One electron on the bare nuclei of C₃H₈OSi (SMILES CO/C=C\[SiH3])

The 13 nuclei of C₃H₈OSi are fixed by this idealized Z-matrix, in bohr and degrees:
C1
O2 C1 2.7
C3 O2 2.6 C1 113
C4 C3 2.55 O2 123 C1 −165
Si5 C4 3.45 C3 128 O2 0
H6 C1 2.05 O2 108 C3 180
H7 C1 2.05 O2 111 C3 60
H8 C1 2.05 O2 111 C3 −65
H9 C3 2.05 O2 115 C1 15
H10 C4 2.05 C3 119 O2 180
H11 Si5 2.8 C4 111 C3 −65
H12 Si5 2.8 C4 109 C3 180
H13 Si5 2.8 C4 111 C3 60
One nonrelativistic electron in ℝ³ has H = −½Δ − Σ Zᵢ/rᵢ in atomic units. We enclose the deepest levels of this ion, C₃H₈OSi⁴⁷⁺.

Bounds are rounded outwards (lower ones down, upper ones up). Percentages come from the printed numbers.

Near a nucleus Z, the other 12 attract by Φ + U₁ + U₂ + …, where the multipole Uₗ has the angular mean square (Mₗrˡ)²/(2l+1), so M₁ is the field. Its 1s level should be near e = −Z²/2 − Φ. Distances are shown rounded, but all sums use them unrounded.
O2: Φ = 6/2.7 + 6/2.6 + 6/4.53 + 14/6.11 + 1/3.86 + 3×1/3.93 + 1/6.36 + 1/6.61 + 1/8.75 + 1/6.47 ≈ 9.745, so e ≈ −41.745. The fields, 0.89 from C3, 0.82 from C1, 0.37 from Si5, 0.29 from C4 and 8 more, combine to M₁ = 1.12; M₂ = 0.514 and M₃ = 0.208.
Si5: Φ = 6/8.75 + 8/6.11 + 6/5.41 + 6/3.45 + 1/9.70 + 1/9.37 + 1/9.87 + 1/7.28 + 1/4.65 + 3×1/2.8 ≈ 6.578, so e ≈ −104.578. The fields, 0.50 from C4, 0.21 from O2, 0.21 from C3, 0.13 from H11 and 8 more, combine to M₁ = 0.892; M₂ = 0.165 and M₃ = 0.074.

Cutting space into disjoint balls and their exterior, with Neumann conditions, lowers every level. For a nucleus alone in a ball of radius d, the slopes of hydrogen's regular s and p solutions at Zd give floors, in units of Z²: Si (d = 1) has its first two levels above −0.501×196 and −0.127×196; O (d = 0.7) has its first two levels above −0.503×64 and −0.181×64; C (d = 0.7) has no level under −0.522×36; H (d = 0.6) has no level under −2.557. In Si5's ball the others attract by at most Σ Z/(distance − 1) ≈ 6/7.75 + 8/5.11 + 6/4.41 + 6/2.45 + 1/8.70 + 1/8.37 + 1/8.87 + 1/6.28 + 1/3.65 + 3×1/1.8, which rounds up to 8.6. The exterior's potential is harmonic, so it is lowest on some ball's surface. For each ball, here are that attraction, the floors under its first two levels, and the floor under the potential on its surface.
ball | others | first | second | surface
C1 | 11.3 | −30.1 | – | −19.9
O2 | 12.2 | −44.4 | −23.8 | −23.7
C3 | 14.3 | −33.1 | – | −22.9
C4 | 13.6 | −32.4 | – | −22.2
Si5 | 8.6 | −106.8 | −33.5 | −22.6
H9 (the worst H) | 13.2 | −15.8 | – | −14.9
So at most 2 levels lie under ρ = −33.5, set by Si5's second level, and the ground energy is at least −106.8, against −1152 for the united atom. The balls tried give no ρ a full hartree above the 1s levels of C, so those aren't enclosed.

With that count, Temple's lower bound lies about σ²/(−33.5 − e) under the energy of a trial function with variance σ². A plain 1s has σ² ≈ M₁²/Z² + 9M₂²/2Z⁴ + 45M₃²/Z⁶. The factor 1 + Σ Uₗ(1/(lZ²) + r/((l+1)Z)), over l ≤ L, cancels those multipoles and gains about 9M₁²/4Z⁴ + 15M₂²/2Z⁶ + 525M₃²/8Z⁸.
O2: σ² ≈ 1.12²/64 + 0.514²/910 + 0.208²/5825 ≈ 0.020, and with every remainder bounded it is at most 0.020, costing 0.020/8.25 = 0.0024. Polarizing gains 0.00069 + 7.6×10⁻⁶ + 1.7×10⁻⁷, and leaves σ² ≤ 0.00032, 1.4×10⁻⁵, 4.2×10⁻⁶ for L = 1, 2, 3.
Si5: σ² ≈ 0.892²/196 + 0.165²/8537 + 0.074²/167323 ≈ 0.0041, and with every remainder bounded it is at most 0.0041, costing 0.0041/71.1 = 5.8×10⁻⁵. Polarizing gains 4.7×10⁻⁵ + 2.7×10⁻⁸ + 2.4×10⁻¹⁰, and leaves σ² ≤ 3.6×10⁻⁶, 5.1×10⁻⁸, 1.6×10⁻⁸ for L = 1, 2, 3.

Lehmann's method treats the 2 functions together: if (H−λ)(H−ρ) is negative on the span of m of them, m levels lie between λ and ρ. Terms between sites are bounded by Cauchy–Schwarz. This and Ritz's upper bounds take 0.3 s of interval arithmetic. The table has each level's enclosure without polarization, its widths before rounding as L grows, and the best enclosure.
level | near | L=0 | widths at L=1, 2, 3 | best | width/Φ
1 | Si5 | [−104.577585, −104.577526] | 5×10⁻⁸, 7×10⁻¹⁰, 2×10⁻¹⁰ | [−104.577573580, −104.577573579] | 2×10⁻⁸%
2 | O2 | [−41.7472, −41.7447] | 4×10⁻⁵, 2×10⁻⁶, 4×10⁻⁷ | [−41.7454521, −41.7454516] | 5×10⁻⁶%

To more digits O2's e is in [−41.7447539, −41.7447538], so level 2 lies between 0.000697 and 0.000699 below it. The balls' −106.8 was 2.1% too low.